Boundary terms in a cluster bound for the t–J model on the orthogonal-dimer chain at n = 3/4

Spin-½ electrons move on an infinite one-dimensional lattice with sites A, B, C and D in each cell, and the operators c are projected so that no site is doubly occupied. Each cell's bonds, with the far end's cell offset in brackets, are of three types:
  α (sides): A–B, A–C, B–D, C–D, with t = −1, J = 0.2
  β (dimers): B–C, with t = −1.5, J = 0.45
  γ (dimers): D–A(1), with t = −1.5, J = 0.45
Each site has three bonds.

  H = Σ_bonds [−t T_ij + J(S_i·S_j − (1/4) n_i n_j)],

with T_ij = Σ_σ (c†_iσ c_jσ + h.c.), n_i = n_i↑ + n_i↓ and S_i the spin at i. There are n = 3/4 electrons per site, or 3 per cell, and e is the ground-state energy per site.

Take the cluster A0 B0 C0 D0 A1 B1 C1 D1, with sites numbered 1 to 8 in that order. Sites are named by position, so B1 is site B of cell 1. Which equalities between the means of equivalent operators raise its lower bound on e most, starting from equal weights?

Bounds are rounded outwards (lower ones down, upper ones up). Gaps and percentages come from the printed numbers.

Averaging a ground state over the lattice's symmetries keeps its energy and gives equivalent terms equal means. The equivalent sites are A ~ D and B ~ C. So if a cluster operator h has the same total coefficient, for each type of term, as one cell of H − μ Σ n_i, then 4e − 3μ = ⟨h⟩, which is at least the lowest level λ of h over all sectors of particle number and Sᶻ. Each bound has its own best μ, and a cluster's means refer to a mixture of the lowest states of h with the right density. The cluster has the bonds α 12 13 24 34 56 57 68 78, β 23 67, γ 45. Equal weights give
  h = 0.5(T_12 + T_13 + T_24 + T_34 + T_56 + T_57 + T_68 + T_78) + 0.75(T_23 + T_67) + 1.5 T_45 + 0.1(S_1·S_2 + S_1·S_3 + S_2·S_4 + S_3·S_4 + S_5·S_6 + S_5·S_7 + S_6·S_8 + S_7·S_8) − 0.025(n_1 n_2 + n_1 n_3 + n_2 n_4 + n_3 n_4 + n_5 n_6 + n_5 n_7 + n_6 n_8 + n_7 n_8) + 0.225(S_2·S_3 + S_6·S_7) − (9/160)(n_2 n_3 + n_6 n_7) + 0.45 S_4·S_5 − 0.1125 n_4 n_5 − μ[0.5(n_1 + n_2 + n_3 + n_4 + n_5 + n_6 + n_7 + n_8)],
and e ≥ −0.87355 at μ ≈ 1.64. The largest sector has 560 states. Some of the means that should agree are (uncertified)
  T_12 −0.404, T_24 −0.424;
  S_1·S_2 0.109, S_2·S_4 0.016;
  n_1 n_2 0.566, n_2 n_4 0.467;
  n_1 0.854, n_4 0.724.

Upper bounds come from trial states. Uncorrelated sites, filled at random, have energy −153/2560. A Fermi sea with one fixed spin direction on each site (a net spin of 0.38 per site) gives e ≤ −0.76993. Matrix-product states of bond dimension 16, 40 and 100 give e ≤ −0.83264, −0.83311 and −0.83318. A gap is the distance from a lower bound to −0.83318, relative to the energy −153/2560 + 0.83318 ≈ 0.77341 gained over the uncorrelated sites.

If operators F and G are equivalent in the lattice, a multiple of F − G may be added to h, and the best one forces ⟨F⟩ = ⟨G⟩. Below, operators are averaged over the permutations generated by (6 7), (2 3) and (1 8)(2 6)(3 7)(4 5). We write S_ij = ½ c†_i σ c_j + h.c. (σ being the Pauli matrices). For the five types of operator whose means disagree most, among simple ones on up to three orbitals, imposing just the most violated relation gives
  n_1 − n_4, with mean 0.130: e ≥ −0.86602;
  n_1 n_2 − n_2 n_4, with mean 0.099: e ≥ −0.86831;
  S_1·S_2 − S_2·S_4, with mean 0.093: e ≥ −0.87000;
  n_2 S_1·S_3 − n_2 S_3·S_4, with mean 0.071: e ≥ −0.86931;
  n_4 S_1·S_2 − n_1 S_2·S_4, with mean 0.070: e ≥ −0.86865.
Each step below makes such trials and keeps the best, reoptimizing all coefficients. An arrow is a translation, and ~ another symmetry.
step | F | G | their sites | ⟨F⟩, ⟨G⟩ before | both after | lower bound | its rise as a share of the starting gap
1 | n_1 | n_4 | A0 ~ D0 | 0.854, 0.724 | 0.796 | −0.86602 | 19%
2 | T_24 | T_12 | B0 D0 ~ A0 B0 | −0.380, −0.485 | −0.431 | −0.84807 | 44%
3 | n_2 n_3 n_4 | n_1 n_2 n_3 | B0 C0 D0 ~ A0 B0 C0 | 0.227, 0.214 | 0.225 | −0.84612 | 4.8%
4 | n_4 S_1·S_2 | n_1 S_2·S_4 | D0 A0 B0 ~ A0 B0 D0 | 0.055, 0.024 | 0.032 | −0.84382 | 5.7%
5 | S_1·S_23 | S_4·S_23 | A0 B0 C0 ~ D0 B0 C0 | −0.095, −0.108 | −0.102 | −0.84298 | 2.1%
6 | S_4·S_12 | S_1·S_24 | D0 A0 B0 ~ A0 B0 D0 | 0.011, 0.006 | 0.009 | −0.84287 | 0.3%

Steps 3, 4, 5 and 6 bring in operators that h did not contain. Rounded to three decimals, the final certificate, at μ = 1.693, adds to h
  1.854(n_1 − n_4) + 1.034(T_24 − T_12) + 0.4(n_2 n_3 n_4 − n_1 n_2 n_3) + 0.839(n_4 S_1·S_2 − n_1 S_2·S_4) + 0.601(S_1·S_23 − S_4·S_23) + 0.187(S_4·S_12 − S_1·S_24).
With 0, 1, 2, … electrons the lowest levels are about 0.00, −3.60, −5.20, −6.78, −8.19, −8.35, −8.450, −8.40, −8.07. The proved minimum gives e ≥ [−8.45046 + 1.693 × 3]/4 ≥ −0.84287.

Optimizing the weights of H's terms imposes 4 relations and gives −0.84457. Whole families add to that:
family | more relations | lower bound | share of that gap closed
+ n_k S_i·S_j | 3 | −0.84290 | 15%
+ S_k·S_ij | 3 | −0.84299 | 14%
+ the families on up to three orbitals together | 10 | −0.84278 | 16%
The single families' largest mismatches at the optimized weights are n_4 S_1·S_2 0.038 against n_1 S_2·S_4 0.030; S_1·S_23 −0.097 against S_4·S_23 −0.110.
The families n_k T_ij and n_k n_i n_j, with four relations in all, gain next to nothing alone and have no row. The last row took 0.4 s from a warm start, and the six chosen relations reach 99.7% of its gain over their starting point.

The gap 0.00960 of the best bound splits among the terms of H by the difference of their uncertified means:
term | coefficient per site | mean in the bound | in the best trial state | part of the gap
T_ij on α bonds | 1 | −0.4248 | −0.4250 | −0.0002
S_i·S_j on α bonds | 0.2 | 0.0349 | 0.0578 | 0.0046
n_i n_j on α bonds | −0.05 | 0.5112 | 0.5105 | 0.00004
T_ij on β bonds | 0.375 | −0.5952 | −0.6231 | −0.0105
S_i·S_j on β bonds | 0.1125 | 0.1012 | 0.0942 | −0.0008
n_i n_j on β bonds | −9/320 | 0.4049 | 0.3769 | 0.0008
T_ij on γ bonds | 0.375 | −0.3020 | −0.2520 | 0.0188
S_i·S_j on γ bonds | 0.1125 | −0.4062 | −0.4257 | −0.0022
n_i n_j on γ bonds | −9/320 | 0.6146 | 0.6450 | −0.0009

Result: −0.84278 ≤ e ≤ −0.83318, a gap of 1.2%. The lower bound comes from adding the families on up to three orbitals together, by a separate certificate that is not shown. The best mean-field energy found, −0.76993, is too high by 0.06325 to 0.07285.